A band-filling lower bound for the Kondo lattice model on the honeycomb lattice at n = 1

Spin-½ electrons move on an infinite two-dimensional lattice with sites A and B in each cell. Each site i also has a localized spin ½, labelled i′. Each cell's bonds, with the far end's cell offset in brackets, are A–B, B–A(1,0), B–A(0,1). Each site has three bonds.

  H = −Σ_bonds t T_ij + Σ_sites J_K S_i·S_i′,

with T_ij = Σ_σ (c†_iσ c_jσ + h.c.), n_i = n_i↑ + n_i↓ and S_i the spin at i. Here t = 1 and J_K = 1.5. There is n = 1 electron per site, and e is the ground-state energy per site. How well does Pauli's principle for composite fermions bound e?

Bounds are rounded outwards (lower ones down, upper ones up). Gaps and percentages come from the printed numbers.

All sites are equivalent, so a ground state averaged over lattice symmetries and spin rotations has ⟨n_iσ⟩ = 1/2. Let F_i = (S_i′·σ)c_i, with σ the Pauli matrices, and y = S_i·S_i′. Summed over spin, c†F = 2y and F†F = (3/4)n_i − 2y. The mean anticommutators are 1 for c and 3/4 − 2⟨y⟩ for F, with no cross term, and ⟨y⟩ ≥ −3/4 makes the latter at most 9/4. For any μ and λ, H − (μ − 3λ/4)N is a quadratic form in (c, F), and each level ε of the hopping matrix gives it the block [[ε − μ, 0.375 + λ/2], [0.375 + λ/2, λ]]. Since 0 ≤ A†A ≤ {A, A†} for any sum A of these operators, the matching block of occupations lies between 0 and diag(1, 9/4). Its least energy f is the sum of the negative eigenvalues of that diagonal matrix times the form's block. They solve E² − τE + D = 0, with τ the product's trace and D its determinant. With both spins,
  e ≥ μ − 0.75λ + 2 avg f(ε),
where avg is the mean over the levels.

At wave vector k the levels solve ε² − 3 − 2 cos k₁ − 2 cos k₂ − 2 cos(k₁ − k₂) = 0. Let w sum the products of t over the walks of j steps from A to each site. By j:
    1: 1 on B(−1,0), B(0,−1), B. Σw² = 3.
    2: 3 on A; 1 on A(−1,0), A(−1,1), A(0,−1), A(0,1), A(1,−1), A(1,0). Σw² = 15.
    3: 5 on B(−1,0), B(0,−1), B; 2 on B(−1,−1), B(−1,1), B(1,−1); 1 on B(−2,0), B(−2,1), B(0,−2), B(0,1), B(1,−2), B(1,0). Σw² = 93.
    4: 15 on A; 8 on A(−1,0), A(−1,1), A(0,−1), A(0,1), A(1,−1), A(1,0); 2 on A(−2,1), A(−1,−1), A(−1,2), A(1,−2), A(1,1), A(2,−1); 1 on A(−2,0), A(−2,2), A(0,−2), A(0,2), A(2,−2), A(2,0). Σw² = 639.
    5: 31 on 3 sites; 18 on 3 sites; 11 on 6 sites; 3 on 6 sites; 2 on 3 sites; 1 on 6 sites. Σw² = 4653.
    6: 93 on A; 60 on 6 sites; 24 on 6 sites; 15 on 6 sites; 3 on 12 sites; 1 on 6 sites. Σw² = 35169.
The moment M_j = avg ε^j is (−1)^j w at the start, and M_2j = Σw². So M_2 = 3, M_4 = 15, M_6 = 93 and M_8 = 639, and odd ones vanish.

A site's |t| add up to 3, so x = ε/3 lies in [−1, 1], and any polynomial p(x) ≤ f there gives a bound. It suffices that p ≤ 0, p ≤ τ and p² − τp + D ≥ 0, which exact root isolation confirms. The mean of x^j is M_j/3^j.
  μ = −0.2, λ = 0.1: τ = ε + 0.425, D = 0.225ε − 2313/6400, p = −1.14x² + 1.503x − 0.496, and −0.275 + 2(−0.496 − 1.14 × 1/3) gives e ≥ −2.0270.
  μ = −0.2, λ = 0.1: τ = ε + 0.425, D = 0.225ε − 2313/6400, p = 0.422x⁴ − 0.067x³ − 1.443x² + 1.531x − 0.444, and −0.275 + 2(−0.444 − 1.443 × 1/3 + 0.422 × 5/27) gives e ≥ −1.9688.
  μ = −0.1, λ = 0.1: τ = ε + 0.325, D = 0.225ε − 2457/6400, p = −0.204x⁶ + 0.125x⁵ + 0.68x⁴ − 0.252x³ − 1.5x² + 1.643x − 0.493, and −0.175 + 2(−0.493 − 1.5 × 1/3 + 0.68 × 5/27 − 0.204 × 31/243) gives e ≥ −1.9612.
For the last, with each entry rounded from its exact value:
ε | τ | D | roots | f | p
−3 | −2.675 | −1.059 | −3.025, 0.350 | −3.025 | −3.033
−2.25 | −1.925 | −0.890 | −2.310, 0.385 | −2.310 | −2.314
−1.5 | −1.175 | −0.721 | −1.620, 0.445 | −1.620 | −1.623
−0.75 | −0.425 | −0.553 | −0.986, 0.561 | −0.986 | −0.991
0 | 0.325 | −0.384 | −0.478, 0.803 | −0.478 | −0.493
0.75 | 1.075 | −0.215 | −0.172, 1.247 | −0.172 | −0.177
1.5 | 1.825 | −0.046 | −0.025, 1.850 | −0.025 | −0.035
2.25 | 2.575 | 0.122 | 0.048, 2.527 | 0 | −0.002
3 | 3.325 | 0.291 | 0.090, 3.235 | 0 | −0.001

Upper bounds come from trial states. Uncorrelated sites, filled at random so as to minimize just the on-site terms, have energy −1.125. A Fermi sea among frozen local spins (hardly any net spin) gives e ≤ −1.6310. Separate strips holding 13/15 of the bonds, in matrix-product states of bond dimension 120, give e ≤ −1.6870. A gap is the distance from a lower bound to −1.6870, relative to the energy −1.125 + 1.6870 = 0.5620 gained over the uncorrelated sites.

Higher degrees use longer walks:
highest degree allowed | μ | λ | lower bound | gap | seconds
2 | −0.2 | 0.1 | −2.0270 | 60% | 0.1
4 | −0.2 | 0.1 | −1.9688 | 50% | <0.1
6 | −0.1 | 0.1 | −1.9612 | 49% | 0.1
8 | −0.13 | 0.07 | −1.9517 | 47% | 0.1
12 | −0.12 | 0.08 | −1.9500 | 47% | 0.2
16 | −0.12 | 0.08 | −1.9498 | 47% | 0.2
24 | −0.12 | 0.08 | −1.9495 | 47% | 0.6

Bounding the two parts of H separately gives −1.5761 for the free band (at degree 24) and −1.125 for the on-site term, or −2.7011 together, a gap of 180%. The table's last row closes 74% of that. With λ = 0, which leaves out the identity for F†F, degree 24 gives −1.9845 in place of −1.9495.

Anderson's bound instead spreads one cell of H over equivalent terms of an operator h on the sites A00 B00 A01 A10, numbered from 1, and takes its lowest level over all particle numbers. Sites are named by position, so B10 is site B of cell (1,0). The best weights round to
  h = −3(T_12 + T_23 + T_24)/3 + 3 S_2·S_2′.
With 0, 1, 2, … electrons the lowest levels are about 0.00, −3.19, −3.843, −3.843, −3.843, −3.843, −3.843, −3.19, 0.00. The proved minimum gives e ≥ −3.8430/2 = −1.9215.
Below, n varies, and new upper bounds are from mean-field states.
n | separate parts | degree 24 | cluster | upper bound
1/4 | −0.9269 | −0.8007 | −0.9271 | −0.6692
1/2 | −1.6618 | −1.3726 | −1.5720 | −1.1269
3/4 | −2.2485 | −1.7575 | −1.8437 | −1.4439
1 | −2.7011 | −1.9495 | −1.9215 | −1.6870
The cluster beats the degree-24 bound at n = 1.

Result: −1.9215 ≤ e ≤ −1.6870, a gap of 42%. The lower bound comes from the cluster, as worked above. The best mean-field energy found, −1.6310, is too high by 0.0560 to 0.2905.